Young-diagram inequalities for the SU(4) comb on a J₁–J₂ backbone

For each n ∈ ℤ, the sites aₙ and bₙ have four states (colours), P swaps two sites, and

H = Σₙ [4 [P(aₙ, aₙ₊₁) + P(aₙ, aₙ₊₂)] + 3 P(aₙ, bₙ)].

Bound the ground-state energy per cell, e, in exact rationals.

Bounds are rounded outwards (lower ones down, upper ones up), but values after ≈ are rounded to the nearest. The gap and percentages come from the printed bounds.

Averaged over n, let x = ⟨P(aₙ, aₙ₊₁)⟩, y = ⟨P(aₙ, bₙ)⟩ and z = ⟨P(aₙ, aₙ₊₂)⟩, so that e = 4x + 3y + 4z. A block here is two groups of sites, with one coupling inside each and one between them. The sum P(A) of all swaps in a group equals Σ(column − row) over the boxes of its Young diagram, which has at most four rows and is written by row lengths. The swaps across are P(A; B) = P(A ∪ B) − P(A) − P(B), and α⊗β → γ gives the diagrams of A, B and A ∪ B. A block's lowest level is a linear inequality on the means, and a linear program combines these.

Single bonds give x ≥ −1, y ≥ −1 and z ≥ −1, so e ≥ −4 − 3 − 4 = −11. Such blocks of three or four gain nothing in x, y and z alone.

Blocks of five sites:
- P(a₁, b₂, a₃, a₄; a₂) is least for [211]⊗[1] → [2111], at −5 + 2 = −3, so 2x + y + z ≥ −3 (the last optimum had −4).
- P(a₁, a₂, b₃, a₅; a₃) is least for [211]⊗[1] → [2111], at −5 + 2 = −3, so x + y + 2z ≥ −3 (was −4).
Then e = (4/3)(2x + y + z) + (4/3)(x + y + 2z) + (1/3)y ≥ −4 − 4 − 1/3 = −25/3 ≈ −8.3333. An optimal point is x = −2/3, y = −1, z = −2/3.

Blocks of six sites:
- P(a₁, a₂, b₃, a₄, a₅; a₃) is least for [221]⊗[1] → [2211], at −5 + 2 = −3, tied with [311]⊗[1] → [3111], so 2x + y + 2z ≥ −3 (was −11/3).
Then e = 2(2x + y + 2z) + y ≥ −6 − 1 = −7. An optimal point is x = −4/5, y = −1, z = −1/5.

All two-group blocks of up to six among nine consecutive sites (ordered a₁, b₁, a₂, …), with 13 unknowns, stay at −7.

From above, take products of antisymmetrized blocks. A swap is −1 inside one, and between blocks its mean is the chance of equal colours. Periods of 1, 2, 3 and 4 cells were searched.
- Single sites, repeated every three cells: give colour 1 to a₁, b₂, b₃, colour 2 to b₁, a₂ and colour 3 to a₃. Then x = 0, y = 0 and z = 0, so e ≤ 0.
- Pairs, repeated every four cells: antisymmetrize a₂a₃ in colours {1, 2} and a₄a₅ in colours {3, 4}; give colour 1 to b₁, b₄ and colour 3 to b₂, b₃. Then x = (2×0 − 2×1)/4 = −1/2, y = 0 and z = 0, so e ≤ −2.
- Up to four sites, repeated every two cells: antisymmetrize a₁b₁a₂b₂ in a singlet. Then x = (−1 + 1/4)/2 = −3/8, y = −1 and z = 1/4, so e ≤ −7/2 = −3.5.

Numerically, weighted clusters of 8 sites certify e ≥ −7.870 (3 s), and a matrix-product state of bond dimension 32 certifies e ≤ −4.996 (11 s). The gap between the rational bounds −7 and −7/2 is 3.50, about 45% of the best upper bound's depth below the infinite-temperature energy of 2.75.

The matrix-product state has x = −0.698, y = −0.361 and z = −0.280 (uncertified).

With coupling J on the x and z bonds, e = Jx + 3y + Jz. Other blocks then matter too:
- P(a₁, a₂, a₄, a₅; a₃) is least for [211]⊗[1] → [2111], at −5 + 2 = −3, so x + z ≥ −3/2.

J | optimal x, y, z | e ≥
0 to 6 | −4/5, −1, −1/5 | −3 − J
6 to 12 | −9/10, 0, −3/5 | −(3/2)J